Certifying the spin gap of a 3×3 torus in the extended Hubbard model

The nine sites have one orbital each, and the 18 bonds are 1–2–3, 4–5–6, 7–8–9, 1–3, 1–4, 1–7, 2–5, 2–8, 3–6, 3–9, 4–6, 4–7, 5–8, 6–9 and 7–9. The Hamiltonian is H = −t Σ hᵢⱼ + U Σ nᵢ↑nᵢ↓ + V Σ (nᵢ − 1)(nⱼ − 1), where hᵢⱼ = Σσ (c†ᵢσ cⱼσ + h.c.) hops along a bond. Here t = 1, U = 6 and V = 1.5 on the bonds, so energies are in units of t.

For six electrons in this finite lattice model, E(S) is the lowest energy with total spin S. Which spin lies lowest, and by how much?

Bounds are rounded outwards (lower ones down, upper ones up, after a tiny safety margin that can shift even round values). Gaps and percentages come from the rounded numbers.

The one-electron levels are −4, −1 (four times) and 2 (four times), so six free electrons leave an open shell, with four in the four orbitals at −1.

S | multiplets | free electrons | E(S) ≤ (numerical eigenvector)
0 | 2,520 | −12.00 | −8.402
1 | 3,402 | −12.00 | −8.058
2 | 1,050 | −12.00 | −8.343
3 | 84 | −6.00 | −4.270

The trial states suggest Δ = E(2) − E(0) ≈ 0.059, but a positive lower bound on Δ needs a lower bound on E(2) above −8.402. We minimize ⟨H⟩ over moments for which ⟨A†B⟩ is a positive semidefinite matrix, and verify the dual solution in interval arithmetic. The sector enters as ⟨A†Z⟩ = 0 for Z = Σnᵢ − 6 and the total Sᶻ − S and S⁺, which annihilate a multiplet's top state. Operators that lead to an impossible sector are set to annihilate the state. Moments are averaged over the 72 permutations of the sites that preserve H. Rung 0 draws A and B from 1, cᵢσ, nᵢ, nᵢ↑nᵢ↓, cᵢ↑cᵢ↓ and the spins Sᵢ, and each later rung adds a family, all together with adjoints, spin-rotated images and i ↔ j.

rung | added | moments | seconds | E(0) ≥ | E(2) ≥ | Δ ≥ | Δ ≤
0 | – | 14 and 23 | 0.1 | −12.001 | −12.001 | −3.599 | 3.658
1 | nᵢ↓cᵢ↑ on the 9 sites | 18 and 31 | 0.1 | −11.648 | −10.762 | −2.360 | 3.305
2 | c†c and cc on all 36 pairs (the D, Q and G conditions) | 60 and 123 | 0.9 | −8.924 | −8.450 | −0.048 | 0.581
3 | Sᶻᵢcⱼ↑ + S⁻ᵢcⱼ↓ on the 18 bonds | 75 and 154 | 1.2 | −8.912 | −8.450 | −0.048 | 0.569
4 | nᵢcⱼ↑ on the 18 bonds | 102 and 209 | 1.6 | −8.869 | −8.410 | −0.008 | 0.526
5 | c†ⱼ↓cᵢ↑cᵢ↓ on the 18 bonds | 139 and 283 | 2.3 | −8.868 | −8.401 | 0.001 | 0.525
6 | Sᶻᵢcₖ↑ + S⁻ᵢcₖ↓ on the 18 pairs i, k two bonds apart | 177 and 376 | 4.5 | −8.862 | −8.398 | 0.004 | 0.519

Rung 5 is the first to prove Δ > 0, and the last bracket is 873% as wide as the expected gap. For the other spins, rung 6 gives E(1) ≥ −8.682 and a certified diagonalization gives E(3) ≥ −4.271. That doesn't exclude them all. The differences of each rung's two lower bounds, 0.886, 0.474, 0.462, 0.459, 0.467 and 0.464 from rung 1 on, are only estimates. At rung 6, a rotation-invariant mixture with only ⟨S²⟩ ≥ 6 has 177 moments and gives E(2) ≥ −8.697, a loss of 0.299. Keeping Sᶻ = 2 but dropping the condition on S⁺ gives −8.398, with no loss at these digits.

Some uncertified moments at rung 6, beside the symmetry-averaged trial states', are:

moment | S = 0, optimum | S = 0, trial | S = 2, optimum | S = 2, trial
⟨Sᶻ₁⟩ | 0.000 | 0.000 | 0.222 | 0.222
⟨h₁₂⟩ | 0.600 | 0.602 | 0.615 | 0.621
electrons per orbital at −4.000 | 1.846 | 1.876 | 1.873 | 1.884
electrons per orbital at −1.000 | 0.977 | 0.965 | 0.986 | 0.990
electrons per orbital at 2.000 | 0.061 | 0.066 | 0.046 | 0.039

For other values of V the first rungs give these lower bounds on Δ.

V | E(0) ≤ | E(2) ≤ | difference | rung 1 | rung 2 | rung 3 | rung 4 | rung 5 | rung 6
0 | −9.457 | −9.735 | −0.278 | −0.648 | −0.280 | −0.280 | −0.280 | −0.280 | −0.280
0.75 | −8.850 | −8.981 | −0.131 | −1.535 | −0.182 | −0.181 | −0.158 | −0.154 | −0.153
3 | −8.244 | −7.416 | 0.828 | −3.757 | 0.588 | 0.588 | 0.642 | 0.649 | 0.650
6 | −20.145 | −7.849 | 12.296 | 3.596 | 10.823 | 10.823 | 10.853 | 10.877 | 10.901